# A lower bound for every wave function made of electron pairs in fixed orbitals: one C–C π bond and one C–C σ bond of propynal

Propynal (C₃H₂O, SMILES C#CC=O, with its heavy atoms numbered from the left). Bond lengths in Å: C1–C2 1.20; C2–C3 1.43. We keep 4 electrons in 4 localized RHF/6-31G orbitals, and freeze the other 24. Filled in the mean field: 1 = σ(C2–C3), 2 = π(C1–C2). Empty: 3 = π*(C1–C2), 4 = σ*(C2–C3).

H = Σ h_pq E_pq + ½ Σ (pq|rs) (E_pq E_rs − δ_qr E_ps), where E_pq = a†_p↑ a_q↑ + a†_p↓ a_q↓. It is defined by these rounded integrals, in units of 10 millihartree, with h_pq = h_qp and (pq|rs) = (qp|rs) = (rs|pq). Any others are zero.
h11 = −235, h22 = −165, h33 = −134, h44 = −119, h14 = −15, h23 = 24, h24 = −1
(11|11) = 73, (11|22) = 38, (11|33) = 42, (11|44) = 67, (22|22) = 48, (22|33) = 49, (22|44) = 36, (33|33) = 52, (33|44) = 41, (44|44) = 67
(12|12) = 2, (13|13) = 3, (14|14) = 15, (23|23) = 14, (24|24) = 1, (34|34) = 3
(11|14) = 1, (11|23) = −13, (22|14) = 8, (33|14) = 9, (33|23) = −1, (44|14) = −1, (44|23) = −12
(12|13) = −2, (12|24) = 2, (12|34) = −2, (13|24) = −2, (13|34) = 3, (14|23) = −4, (24|34) = −2

Proved bounds are rounded outwards, the gaps between them come from the printed numbers, and a number after “at most” is rounded up. Means, estimates and other approximate numbers below are rounded one at a time, so a list of them can miss its exact total in the last digit, and one that shows as zero may just be small.

Let E be the lowest energy of 4 electrons among states in which each of these orbitals is either empty or doubly occupied (seniority zero). They include perfect pairing, the antisymmetrized geminal power and pair coupled cluster in these orbitals, so a lower bound on E limits the expectation value of H in any of those wave functions.

## Pairs as hard-core bosons

Let b_p = a_p↓ a_p↑ and N_p = b_p†b_p, which is 0 or 1. The b of different orbitals commute, and b_p b_p† = 1 − N_p. On these states
H = Σ_p (2 h_pp + (pp|pp)) N_p + Σ_{p<q} (4 (pp|qq) − 2 K_pq) N_p N_q + Σ_{p<q} K_pq (b_p†b_q + b_q†b_p),
with K_pq = (pq|pq). Count departures from the mean-field state Φ by x_i = 1 − N_i for its filled orbitals and x_a = N_a for its empty ones. Then the first two sums are
D = −531 + 249 x1 + 134 x2 + 114 x3 + 209 x4 + 148 x1x2 − 162 x1x3 − 238 x1x4 − 168 x2x3 − 142 x2x4 + 158 x3x4

## A trial state

Moving a pair from i to a raises D by some Δ. If that were the only excitation, it would have the amplitude −t, with t = K/(Δ/2 + √(Δ²/4 + K²)), and would lower the energy by K t. These are the main ones.

| i → a | K | Δ | t | K t |
| --- | --- | --- | --- | --- |
| 1 → 3 | 3 | 201 | 0.0149 | 0.04 |
| 1 → 4 | 15 | 220 | 0.068 | 1.02 |
| 2 → 3 | 14 | 80 | 0.170 | 2.38 |
| 2 → 4 | 1 | 201 | 0.00498 | 0.00 |

Tuning the amplitudes numerically for the lowest energy gives
ψ = exp(−0.01 b3†b1 − 0.07 b4†b1 − 0.17 b3†b2) Φ.
Summing exactly over its 5 configurations gives ⟨x⟩ ≈ (0.005, 0.028, 0.028, 0.005). D has the mean −527.66 and the hops −6.76, both rounded up, so E ≤ −534.42.

## A nearly linear bound on D

The squares will need a positive multiple of each x, so first get rid of most of D's products. They are large, but they are nearly those of the square of the total charge. With y_i = −x_i and y_a = x_a, the sum Σ y is zero, so we may subtract (Σ λ_p y_p)(Σ y). That takes λ_p + λ_q from the coefficient of each y_p y_q, and λ_p from that of x_p, as x² = x. If every y_p y_q had the same coefficient, taking each λ to be half of it would remove them all. In general we tune the λ numerically for the best final bound, together with the bounds on the products that remain. That tuning allows the square of any combination of the b, or of the b†, and not only the simpler squares in the next section. Tuning the λ, with general squares and nothing rounded, reaches a lower bound of about −534.43 (computed, not proved). With
λ = (120, 28, 42, 116),
D = −531 + 129 x1 + 106 x2 + 72 x3 + 93 x4 − 2 x1x4 − 98 x2x3 + 2 x2x4
Keep each positive product k_ia x_i x_a whose filled and empty orbitals are joined by a hop, and drop the other positive products. Bound each negative one by its own x, using x_p (1 − x_q) ≥ 0:
−2 x1x4 ≥ −2 x4, −98 x2x3 ≥ −98 x2
That leaves
D ≥ −531 + 129 x1 + 8 x2 + 72 x3 + 91 x4 + 2 x2x4

## Squares that vanish to first order

To first order in its amplitudes, a state like ψ is annihilated by B_i = b_i† + Σ_a t_ia b_a† and by B_a = b_a + Σ_i t_ia b_i. Subtract Σ z_p B_p†B_p from H. Subtract the square of b_i†b_a + t_ia too, with the weight k_ia, which uses up a kept product and costs k_ia t_ia². That removes the hop between i and a exactly if t_ia = K_ia/(z_i + z_a + k_ia). The squares of the B also contain z_p x_p + r_p (1 − x_p), where r_p = Σ_q z_q t_pq², which we round up, and the r are what lowers the bound. A hop c between two filled or two empty orbitals becomes a square when |c| (x_p + x_q) is added, so that is taken from the x too. The z should be as large as all this allows. Subtracting μ Σ y trades the filled orbitals' coefficients against the empty ones'. The numerically tuned value μ = 32 leaves room for
z = (159.4, 39.3, 38.5, 56.9)
B1 = b1† + (3/197.9) b3† + (15/216.3) b4†
B2 = b2† + (14/77.8) b3† + (1/98.2) b4†
B3 = b3 + (3/197.9) b1 + (14/77.8) b2
B4 = b4 + (15/216.3) b1 + (1/98.2) b2

The squares' cross terms also change the hops between two filled or two empty orbitals, to c = K_pq − Σ_s z_s t_ps t_qs. The table below adds up their unrounded sizes for each orbital, and rounds up. The c are about
1.85 for 1–2, 2.76 for 3–4

| orbital | coefficient of x, with μ | z | r | sizes of its leftover hops | what is left |
| --- | --- | --- | --- | --- | --- |
| 1 | 161 | 159.4 | 0.283 | 1.86 | 0.023 |
| 2 | 40 | 39.3 | 1.253 | 1.86 | 0.093 |
| 3 | 40 | 38.5 | 1.31 | 2.77 | 0.04 |
| 4 | 59 | 56.9 | 0.771 | 2.77 | 0.101 |

No leftover is negative. The terms k t² add up to at most 0.001. Hence E ≥ −531 − 0.283 − 1.253 − 1.31 − 0.771 − 0.001 = −534.618.

The lower bound is at most 0.20 below the upper bound. Evaluating each nonnegative part in ψ shows where that slack lies.

| part | slack |
| --- | --- |
| the squares for the filled orbitals | 0.01 |
| the squares for the empty orbitals | 0.01 |
| the squares for the leftover hops | 0.16 |
| the squares of the b_i†b_a + t | 0.00 |
| the products that were dropped or bounded | 0.00 |
| the leftover terms in x, and rounding | 0.01 |
| rounding of the total and of the rows above | 0.01 |

## Putting the other hops to work

A hop K between two filled or two empty orbitals was paid for by the plain square of b_p + b_q or its adjoint, which doesn't vanish on ψ. Use the square of B_p + B_q instead. It pays for part of the main hops as well, and should win back up to about K Σ_s (t_ps + t_qs)².

| hop | K | estimated gain |
| --- | --- | --- |
| 1–2 | 2 | 0.09 |
| 3–4 | 3 | 0.13 |

Do this for 1–2 and 3–4. So subtract Σ Z_pq B_p†B_q, where the matrix Z has z on its diagonal and these K off it, and is positive definite. The amplitudes must now solve Σ_j Z_ij t_ja + Σ_b t_ib Z_ba + k_ia t_ia = K_ia, and r_p = Σ t_pq Z_qs t_sp. With μ = 32, take
z = (161.1, 41, 41, 59.5)
B1 = b1† + 0.0122 b3† + 0.0678 b4†
B2 = b2† + 0.1703 b3† + 0.0034 b4†
B3 = b3 + 0.0122 b1 + 0.1703 b2
B4 = b4 + 0.0678 b1 + 0.0034 b2

The squares' cross terms also change the hops between two filled or two empty orbitals, to c = K_pq − Z_pq − Σ t_ps Z_su t_uq. The table below adds up their unrounded sizes for each orbital, and rounds up. The c are about
−0.13 for 1–2, −0.18 for 3–4

| orbital | coefficient of x, with μ | z | r | sizes of its leftover hops | what is left |
| --- | --- | --- | --- | --- | --- |
| 1 | 161 | 161.1 | 0.285 | 0.14 | 0.045 |
| 2 | 40 | 41 | 1.194 | 0.14 | 0.054 |
| 3 | 40 | 41 | 1.222 | 0.19 | 0.032 |
| 4 | 59 | 59.5 | 0.742 | 0.19 | 0.052 |

No leftover is negative. Rounding the amplitudes leaves hops between filled and empty orbitals whose sizes add up to at most 0.016. The terms k t² add up to at most 0.001. Hence E ≥ −531 − 0.285 − 1.194 − 1.222 − 0.742 − 0.016 − 0.001 = −534.46.

The lower bound is at most 0.04 below the upper bound. Evaluating each nonnegative part in ψ shows where that slack lies.

| part | slack |
| --- | --- |
| the squares for the filled orbitals | 0.00 |
| the squares for the empty orbitals | 0.00 |
| the squares for the leftover hops | 0.01 |
| the squares of the b_i†b_a + t | 0.00 |
| the products that were dropped or bounded | 0.00 |
| the leftover terms in x, and rounding | 0.02 |
| rounding of the total and of the rows above | 0.01 |

## Testing a natural-orbital functional

Piris's functional PNOF7 prescribes the means of x_p x_q and b_p†b_q directly, without a wave function. Pair the orbitals as 1–4 and 2–3, and let φ_p = √(⟨x_p⟩(1 − ⟨x_p⟩)). The two orbitals of a pair are excited together, with ⟨b_i†b_a⟩ = −φ_i. Orbitals of different pairs are excited independently, and yet have ⟨b_p†b_q⟩ = −φ_p φ_q. With ⟨x⟩ = 0.006 and 0.031 for the pairs, which is near its minimum, and 0 for any other orbital, its energy is about −534.61. That is below the bound, so no paired state has these means, and some part of the proof must be negative for them.

| part | value for PNOF7 |
| --- | --- |
| the squares for the filled orbitals | −0.09 |
| the squares for the empty orbitals | −0.11 |
| the squares for the leftover hops | 0.02 |
| the squares of the b_i†b_a + t | 0.00 |
| the products that were dropped or bounded | 0.00 |
| the leftover terms in x, and rounding | 0.02 |
| rounding of the total and of the rows above | 0.01 |

## Is the true ground state paired?

Now allow any state, and let E′ be the lowest energy of all. Diagonalizing numerically gives E′ ≈ −534.710. That is below the lower bound on E, which suggests that the answer is no, but isn't a proof.

H is small enough to diagonalize numerically, so we use the ground state and its energy to choose a short trial state, allowing up to six configurations and 20 determinants in all. For an upper bound, mix these configurations, where |2200⟩ means a†_1↑ a†_1↓ a†_2↑ a†_2↓ acting on the vacuum, and so on:
φ1 = |2200⟩
φ2 = |2020⟩
φ3 = |0202⟩
φ4 = |↑↓↑↓⟩ − |↑↓↓↑⟩ − |↓↑↑↓⟩ + |↓↑↓↑⟩
φ5 = |0022⟩
The determinant |2200⟩ has the energy −2·235 − 2·165 + 73 + 48 + 4·38 − 2·2 = −531. By the Slater–Condon rules, the lower triangle of ⟨φi|H + 531|φj⟩ is
φ1: 0
φ2: 14, 80
φ3: 15, 0, 220
φ4: 12, 0, 0, 558
φ5: 0, 15, 14, 12, 302
Take ψ′ = 100 φ1 − 17 φ2 − 7 φ3 − 2 φ4 + φ5. Then ⟨ψ′|H + 531|ψ′⟩ = −37720 and ⟨ψ′|ψ′⟩ = 10355, so E′ ≤ −531 − 37720/10355 ≤ −534.64.

That is below the bound on E, so every paired wave function in these orbitals misses the true energy by at least 0.18.

## Result

So −534.46 ≤ E ≤ −534.42 is proved for this Hamiltonian. The window is 0.04 wide (about 0.40 millihartree), against the 3.42 by which the upper bound lies below the mean-field determinant. Diagonalizing in floating point gives E ≈ −534.43, which isn't part of the proof.

# The same method for one C–C π bond and one C–C σ bond of propynal with its C2–C3 bond stretched to 2.15 Å

Propynal (C₃H₂O, SMILES C#CC=O, with its heavy atoms numbered from the left), with its C2–C3 bond stretched from 1.43 to 2.15 Å. Bond lengths in Å: C1–C2 1.20. We keep 4 electrons in 4 localized RHF/6-31G orbitals, and freeze the other 24. Filled in the mean field: 1 = σ(C2–C3), 2 = π(C1–C2). Empty: 3 = π*(C1–C2), 4 = σ*(C2–C3).

H = Σ h_pq E_pq + ½ Σ (pq|rs) (E_pq E_rs − δ_qr E_ps), where E_pq = a†_p↑ a_q↑ + a†_p↓ a_q↓. It is defined by these rounded integrals, in units of 10 millihartree, with h_pq = h_qp and (pq|rs) = (qp|rs) = (rs|pq). Any others are zero.
h11 = −173, h22 = −152, h33 = −120, h44 = −122, h14 = −21, h23 = 19
(11|11) = 53, (11|22) = 33, (11|33) = 36, (11|44) = 49, (22|22) = 47, (22|33) = 48, (22|44) = 29, (33|33) = 52, (33|44) = 31, (44|44) = 54
(12|12) = 2, (13|13) = 3, (14|14) = 15, (23|23) = 14, (24|24) = 1, (34|34) = 2
(11|14) = 4, (11|23) = −11, (22|14) = 9, (33|14) = 11, (44|14) = −4, (44|23) = −9
(12|13) = −2, (12|24) = 1, (12|34) = −2, (13|24) = −2, (13|34) = 2, (14|23) = −4, (24|34) = −1

Let E be the lowest energy of 4 electrons among states in which each of these orbitals is either empty or doubly occupied (seniority zero).

## Pairs as hard-core bosons

On these states
H = Σ_p (2 h_pp + (pp|pp)) N_p + Σ_{p<q} (4 (pp|qq) − 2 K_pq) N_p N_q + Σ_{p<q} K_pq (b_p†b_q + b_q†b_p),
with K_pq = (pq|pq). Count departures from the mean-field state Φ by x_i = 1 − N_i for its filled orbitals and x_a = N_a for its empty ones. Then the first two sums are
D = −422 + 165 x1 + 129 x2 + 114 x3 + 90 x4 + 128 x1x2 − 138 x1x3 − 166 x1x4 − 164 x2x3 − 114 x2x4 + 120 x3x4

## A trial state

| i → a | K | Δ | t | K t |
| --- | --- | --- | --- | --- |
| 1 → 3 | 3 | 141 | 0.021 | 0.06 |
| 1 → 4 | 15 | 89 | 0.164 | 2.46 |
| 2 → 3 | 14 | 79 | 0.172 | 2.41 |
| 2 → 4 | 1 | 105 | 0.010 | 0.01 |

Tuning the amplitudes numerically for the lowest energy gives
ψ = exp(−0.02 b3†b1 − 0.16 b4†b1 − 0.17 b3†b2) Φ.
Summing exactly over its 5 configurations gives ⟨x⟩ ≈ (0.025, 0.028, 0.028, 0.025). D has the mean −417.51 and the hops −9.39, both rounded up, so E ≤ −426.90.

## A nearly linear bound on D

With y_i = −x_i and y_a = x_a, the sum Σ y is zero, so we may subtract (Σ λ_p y_p)(Σ y). Tuning the λ, with general squares and nothing rounded, reaches a lower bound of about −427.03 (computed, not proved). With
λ = (71, 58, 67, 56),
D = −422 + 94 x1 + 71 x2 + 47 x3 + 34 x4 − x1x2 − 39 x1x4 − 39 x2x3 − 3 x3x4
Drop the positive products. Bound each negative one by its own x, using x_p (1 − x_q) ≥ 0:
−x1x2 ≥ −x1, −39 x1x4 ≥ −19 x1 − 20 x4, −39 x2x3 ≥ −20 x2 − 19 x3, −3 x3x4 ≥ −3 x4
That leaves
D ≥ −422 + 74 x1 + 51 x2 + 28 x3 + 11 x4

## Squares that vanish to first order

Subtract Σ z_p B_p†B_p from H. That removes the hop between i and a exactly if t_ia = K_ia/(z_i + z_a). The numerically tuned value μ = −20 leaves room for
z = (53.3, 30.8, 47.3, 31)
B1 = b1† + (3/100.6) b3† + (15/84.3) b4†
B2 = b2† + (14/78.1) b3† + (1/61.8) b4†
B3 = b3 + (3/100.6) b1 + (14/78.1) b2
B4 = b4 + (15/84.3) b1 + (1/61.8) b2

The squares' cross terms also change the hops between two filled or two empty orbitals, to c = K_pq − Σ_s z_s t_ps t_qs. The table below adds up their unrounded sizes for each orbital, and rounds up. The c are about
1.66 for 1–2, 1.63 for 3–4

| orbital | coefficient of x, with μ | z | r | sizes of its leftover hops | what is left |
| --- | --- | --- | --- | --- | --- |
| 1 | 54 | 53.3 | 1.024 | 1.66 | 0.064 |
| 2 | 31 | 30.8 | 1.529 | 1.66 | 0.069 |
| 3 | 48 | 47.3 | 1.038 | 1.63 | 0.108 |
| 4 | 31 | 31 | 1.696 | 1.63 | 0.066 |

No leftover is negative. Hence E ≥ −422 − 1.024 − 1.529 − 1.038 − 1.696 = −427.287.

The lower bound is at most 0.39 below the upper bound.

| part | slack |
| --- | --- |
| the squares for the filled orbitals | 0.04 |
| the squares for the empty orbitals | 0.03 |
| the squares for the leftover hops | 0.20 |
| the products that were dropped or bounded | 0.11 |
| the leftover terms in x, and rounding | 0.01 |

## Putting the other hops to work

A hop K between two filled or two empty orbitals was paid for by the plain square of b_p + b_q or its adjoint, which doesn't vanish on ψ. Use the square of B_p + B_q instead.

| hop | K | estimated gain |
| --- | --- | --- |
| 1–2 | 2 | 0.16 |
| 3–4 | 2 | 0.16 |

Do this for 1–2 and 3–4. So subtract Σ Z_pq B_p†B_q, where the matrix Z has z on its diagonal and these K off it, and is positive definite. The amplitudes must now solve Σ_j Z_ij t_ja + Σ_b t_ib Z_ba = K_ia, and r_p = Σ t_pq Z_qs t_sp. With μ = −20, take
z = (54.6, 32.1, 48.6, 32.3)
B1 = b1† + 0.0224 b3† + 0.172 b4†
B2 = b2† + 0.1728 b3† + 0.0048 b4†
B3 = b3 + 0.0224 b1 + 0.1728 b2
B4 = b4 + 0.172 b1 + 0.0048 b2

The squares' cross terms also change the hops between two filled or two empty orbitals, to c = K_pq − Z_pq − Σ t_ps Z_su t_uq. The table below adds up their unrounded sizes for each orbital, and rounds up. The c are about
−0.27 for 1–2, −0.30 for 3–4

| orbital | coefficient of x, with μ | z | r | sizes of its leftover hops | what is left |
| --- | --- | --- | --- | --- | --- |
| 1 | 54 | 54.6 | 0.996 | 0.28 | 0.116 |
| 2 | 31 | 32.1 | 1.456 | 0.28 | 0.076 |
| 3 | 48 | 48.6 | 1.002 | 0.3 | 0.102 |
| 4 | 31 | 32.3 | 1.62 | 0.3 | 0.02 |

No leftover is negative. Rounding the amplitudes leaves hops between filled and empty orbitals whose sizes add up to at most 0.005. Hence E ≥ −422 − 0.996 − 1.456 − 1.002 − 1.62 − 0.005 = −427.079.

The lower bound is at most 0.18 below the upper bound.

| part | slack |
| --- | --- |
| the squares for the filled orbitals | 0.01 |
| the squares for the empty orbitals | 0.01 |
| the squares for the leftover hops | 0.03 |
| the products that were dropped or bounded | 0.11 |
| the leftover terms in x, and rounding | 0.02 |

## Testing a natural-orbital functional

Piris's functional PNOF7 prescribes the means of x_p x_q and b_p†b_q directly, without a wave function. Pair the orbitals as 1–4 and 2–3, and let φ_p = √(⟨x_p⟩(1 − ⟨x_p⟩)). With ⟨x⟩ = 0.031 and 0.034 for the pairs, which is near its minimum, and 0 for any other orbital, its energy is about −427.34. That is below the bound, so no paired state has these means, and some part of the proof must be negative for them.

| part | value for PNOF7 |
| --- | --- |
| the squares for the filled orbitals | −0.24 |
| the squares for the empty orbitals | −0.23 |
| the squares for the leftover hops | 0.07 |
| the products that were dropped or bounded | 0.12 |
| the leftover terms in x, and rounding | 0.02 |

## Is the true ground state paired?

Now allow any state, and let E′ be the lowest energy of all. Diagonalizing numerically gives E′ ≈ −427.496. That is below the lower bound on E, which suggests that the answer is no, but isn't a proof.

H is small enough to diagonalize numerically, so we use the ground state and its energy to choose a short trial state, allowing up to six configurations and 20 determinants in all. For an upper bound, mix these configurations, where |2200⟩ means a†_1↑ a†_1↓ a†_2↑ a†_2↓ acting on the vacuum, and so on:
φ1 = |2200⟩
φ2 = |0202⟩
φ3 = |2020⟩
φ4 = |↑↓↑↓⟩ − |↑↓↓↑⟩ − |↓↑↑↓⟩ + |↓↑↓↑⟩
φ5 = |0022⟩
The determinant |2200⟩ has the energy −2·173 − 2·152 + 53 + 47 + 4·33 − 2·2 = −422. By the Slater–Condon rules, the lower triangle of ⟨φi|H + 422|φj⟩ is
φ1: 0
φ2: 15, 89
φ3: 14, 0, 79
φ4: 12, 0, 0, 274
φ5: 0, 14, 15, 12, 164
Take ψ′ = 50 φ1 − 8 φ2 − 9 φ3 − 2 φ4 + 2 φ5. Then ⟨ψ′|H + 422|ψ′⟩ = −14237 and ⟨ψ′|ψ′⟩ = 2665, so E′ ≤ −422 − 14237/2665 ≤ −427.34.

That is below the bound on E, so every paired wave function in these orbitals misses the true energy by at least 0.26.

## Result

So, rounding outwards, −427.08 ≤ E ≤ −426.90 is proved for this Hamiltonian. The window is 0.18 wide (about 1.8 millihartree), against the 4.9 by which the upper bound lies below the mean-field determinant. Diagonalizing in floating point gives E ≈ −426.91, which isn't part of the proof.

# The same method for 4 electrons in 4 orbitals of propynal with its C2–C3 bond stretched to 3.00 Å

Propynal (C₃H₂O, SMILES C#CC=O, with its heavy atoms numbered from the left), with its C2–C3 bond stretched from 1.43 to 3.00 Å. Bond lengths in Å: C1–C2, C3–O 1.20. We keep 4 electrons in 4 localized RHF/6-31G orbitals, and freeze the other 24. Filled in the mean field: 1 = σ(C2–C3), 2 = π(C1–C2). Empty: 3 = π*(C1–C2), 4 = σ*(C2–C3–O).

H = Σ h_pq E_pq + ½ Σ (pq|rs) (E_pq E_rs − δ_qr E_ps), where E_pq = a†_p↑ a_q↑ + a†_p↓ a_q↓. It is defined by these rounded integrals, in units of 10 millihartree, with h_pq = h_qp and (pq|rs) = (qp|rs) = (rs|pq). Any others are zero.
h11 = −150, h22 = −144, h33 = −114, h44 = −100, h14 = −27, h23 = 17, h24 = 1
(11|11) = 46, (11|22) = 32, (11|33) = 36, (11|44) = 36, (22|22) = 47, (22|33) = 48, (22|44) = 22, (33|33) = 52, (33|44) = 24, (44|44) = 47
(12|12) = 2, (13|13) = 4, (14|14) = 13, (23|23) = 14, (24|24) = 1, (34|34) = 1
(11|14) = 8, (11|23) = −10, (22|14) = 10, (22|23) = 1, (33|14) = 12, (33|23) = −1, (44|14) = −6, (44|23) = −6
(12|13) = −3, (12|24) = 1, (12|34) = −2, (13|24) = −1, (13|34) = 2, (14|23) = −4, (24|34) = −1

Let E be the lowest energy of 4 electrons among states in which each of these orbitals is either empty or doubly occupied (seniority zero).

## Pairs as hard-core bosons

On these states
H = Σ_p (2 h_pp + (pp|pp)) N_p + Σ_{p<q} (4 (pp|qq) − 2 K_pq) N_p N_q + Σ_{p<q} K_pq (b_p†b_q + b_q†b_p),
with K_pq = (pq|pq). Count departures from the mean-field state Φ by x_i = 1 − N_i for its filled orbitals and x_a = N_a for its empty ones. Then the first two sums are
D = −371 + 130 x1 + 117 x2 + 124 x3 + 51 x4 + 124 x1x2 − 136 x1x3 − 118 x1x4 − 164 x2x3 − 86 x2x4 + 94 x3x4

## A trial state

| i → a | K | Δ | t | K t |
| --- | --- | --- | --- | --- |
| 1 → 3 | 4 | 118 | 0.034 | 0.14 |
| 1 → 4 | 13 | 63 | 0.1982 | 2.58 |
| 2 → 3 | 14 | 77 | 0.1762 | 2.47 |
| 2 → 4 | 1 | 82 | 0.012 | 0.01 |

Tuning the amplitudes numerically for the lowest energy gives
ψ = exp(−0.03 b3†b1 − 0.2 b4†b1 − 0.18 b3†b2 − 0.01 b4†b2) Φ.
Summing exactly over its 6 configurations gives ⟨x⟩ ≈ (0.039, 0.031, 0.032, 0.039). D has the mean −366.0606 and the hops −10.0798, both rounded up, so E ≤ −376.14.

## A nearly linear bound on D

With y_i = −x_i and y_a = x_a, the sum Σ y is zero, so we may subtract (Σ λ_p y_p)(Σ y). Tuning the λ, with general squares and nothing rounded, reaches a lower bound of about −376.29 (computed, not proved). With
λ = (65, 63, 71, 23),
D = −371 + 65 x1 + 54 x2 + 53 x3 + 28 x4 − 4 x1x2 − 30 x1x4 − 30 x2x3
Drop the positive products. Bound each negative one by its own x, using x_p (1 − x_q) ≥ 0:
−4 x1x2 ≥ −4 x2, −30 x1x4 ≥ −30 x4, −30 x2x3 ≥ −30 x2
That leaves
D ≥ −371 + 65 x1 + 20 x2 + 53 x3 − 2 x4

## Squares that vanish to first order

Subtract Σ z_p B_p†B_p from H. That removes the hop between i and a exactly if t_ia = K_ia/(z_i + z_a). The numerically tuned value μ = −11 leaves room for
z = (53, 9.8, 63.8, 10.6)
B1 = b1† + (4/116.8) b3† + (13/63.6) b4†
B2 = b2† + (14/73.6) b3† + (1/20.4) b4†
B3 = b3 + (4/116.8) b1 + (14/73.6) b2
B4 = b4 + (13/63.6) b1 + (1/20.4) b2

The squares' cross terms also change the hops between two filled or two empty orbitals, to c = K_pq − Σ_s z_s t_ps t_qs. The table below adds up their unrounded sizes for each orbital, and rounds up. The c are about
1.48 for 1–2, 0.54 for 3–4

| orbital | coefficient of x, with μ | z | r | sizes of its leftover hops | what is left |
| --- | --- | --- | --- | --- | --- |
| 1 | 54 | 53 | 0.518 | 1.48 | 0.038 |
| 2 | 9 | 9.8 | 2.334 | 1.48 | 0.054 |
| 3 | 64 | 63.8 | 0.417 | 0.54 | 0.077 |
| 4 | 9 | 10.6 | 2.238 | 0.54 | 0.098 |

No leftover is negative. Hence E ≥ −371 − 0.518 − 2.334 − 0.417 − 2.238 = −376.507.

The lower bound is at most 0.37 below the upper bound.

| part | slack |
| --- | --- |
| the squares for the filled orbitals | 0.03 |
| the squares for the empty orbitals | 0.03 |
| the squares for the leftover hops | 0.17 |
| the products that were dropped or bounded | 0.13 |
| the leftover terms in x, and rounding | 0.01 |

## Putting the other hops to work

A hop K between two filled or two empty orbitals was paid for by the plain square of b_p + b_q or its adjoint, which doesn't vanish on ψ. Use the square of B_p + B_q instead.

| hop | K | estimated gain |
| --- | --- | --- |
| 1–2 | 2 | 0.23 |
| 3–4 | 1 | 0.11 |

Do this for 1–2 and 3–4. So subtract Σ Z_pq B_p†B_q, where the matrix Z has z on its diagonal and these K off it, and is positive definite. The amplitudes must now solve Σ_j Z_ij t_ja + Σ_b t_ib Z_ba = K_ia, and r_p = Σ t_pq Z_qs t_sp. With μ = −11, take
z = (54, 10.7, 63.9, 10.7)
B1 = b1† + 0.0291 b3† + 0.1999 b4†
B2 = b2† + 0.1866 b3† + 0.0193 b4†
B3 = b3 + 0.0291 b1 + 0.1866 b2
B4 = b4 + 0.1999 b1 + 0.0193 b2

The squares' cross terms also change the hops between two filled or two empty orbitals, to c = K_pq − Z_pq − Σ t_ps Z_su t_uq. The table below adds up their unrounded sizes for each orbital, and rounds up. The c are about
−0.43 for 1–2, −0.43 for 3–4

| orbital | coefficient of x, with μ | z | r | sizes of its leftover hops | what is left |
| --- | --- | --- | --- | --- | --- |
| 1 | 54 | 54 | 0.494 | 0.43 | 0.064 |
| 2 | 9 | 10.7 | 2.237 | 0.43 | 0.107 |
| 3 | 64 | 63.9 | 0.441 | 0.43 | 0.111 |
| 4 | 9 | 10.7 | 2.178 | 0.43 | 0.048 |

No leftover is negative. Rounding the amplitudes leaves hops between filled and empty orbitals whose sizes add up to at most 0.008. Hence E ≥ −371 − 0.494 − 2.237 − 0.441 − 2.178 − 0.008 = −376.358.

The lower bound is at most 0.22 below the upper bound.

| part | slack |
| --- | --- |
| the squares for the filled orbitals | 0.01 |
| the squares for the empty orbitals | 0.01 |
| the squares for the leftover hops | 0.05 |
| the products that were dropped or bounded | 0.13 |
| the leftover terms in x, and rounding | 0.02 |

## Testing a natural-orbital functional

Piris's functional PNOF7 prescribes the means of x_p x_q and b_p†b_q directly, without a wave function. Pair the orbitals as 1–4 and 2–3, and let φ_p = √(⟨x_p⟩(1 − ⟨x_p⟩)). With ⟨x⟩ = 0.046 and 0.037 for the pairs, which is near its minimum, and 0 for any other orbital, its energy is about −376.62. That is below the bound, so no paired state has these means, and some part of the proof must be negative for them.

| part | value for PNOF7 |
| --- | --- |
| the squares for the filled orbitals | −0.33 |
| the squares for the empty orbitals | −0.24 |
| the squares for the leftover hops | 0.14 |
| the products that were dropped or bounded | 0.14 |
| the leftover terms in x, and rounding | 0.02 |
| rounding of the total and of the rows above | 0.01 |

## Is the true ground state paired?

Now allow any state, and let E′ be the lowest energy of all. Diagonalizing numerically gives E′ ≈ −377.494. That is below the lower bound on E, which suggests that the answer is no, but isn't a proof.

H is small enough to diagonalize numerically, so we use the ground state and its energy to choose a short trial state, allowing up to six configurations and 20 determinants in all. For an upper bound, mix these configurations, where |↑20↓⟩ means a†_1↑ a†_2↑ a†_2↓ a†_4↓ acting on the vacuum, and so on:
φ1 = |2200⟩
φ2 = |0202⟩
φ3 = |2020⟩
φ4 = |↑↓↑↓⟩ − |↑↓↓↑⟩ − |↓↑↑↓⟩ + |↓↑↓↑⟩
φ5 = |↑20↓⟩ − |↓20↑⟩
φ6 = |0022⟩
The determinant |2200⟩ has the energy −2·150 − 2·144 + 46 + 47 + 4·32 − 2·2 = −371. By the Slater–Condon rules, the lower triangle of ⟨φi|H + 371|φj⟩ is
φ1: 0
φ2: 13, 63
φ3: 14, 0, 77
φ4: 10, 0, 0, 192
φ5: 0, −28, 0, −14, 68
φ6: 0, 14, 13, 10, 0, 136
Take ψ′ = 20 φ1 − 5 φ2 − 4 φ3 − φ4 − 2 φ5 + φ6. Then ⟨ψ′|H + 371|ψ′⟩ = −2713 and ⟨ψ′|ψ′⟩ = 454, so E′ ≤ −371 − 2713/454 ≤ −376.97.

That is below the bound on E, so every paired wave function in these orbitals misses the true energy by at least 0.61.

## Result

So, rounding outwards, −376.36 ≤ E ≤ −376.14 is proved for this Hamiltonian. The window is 0.22 wide (about 2.2 millihartree), against the 5.14 by which the upper bound lies below the mean-field determinant. Diagonalizing in floating point gives E ≈ −376.14, which isn't part of the proof.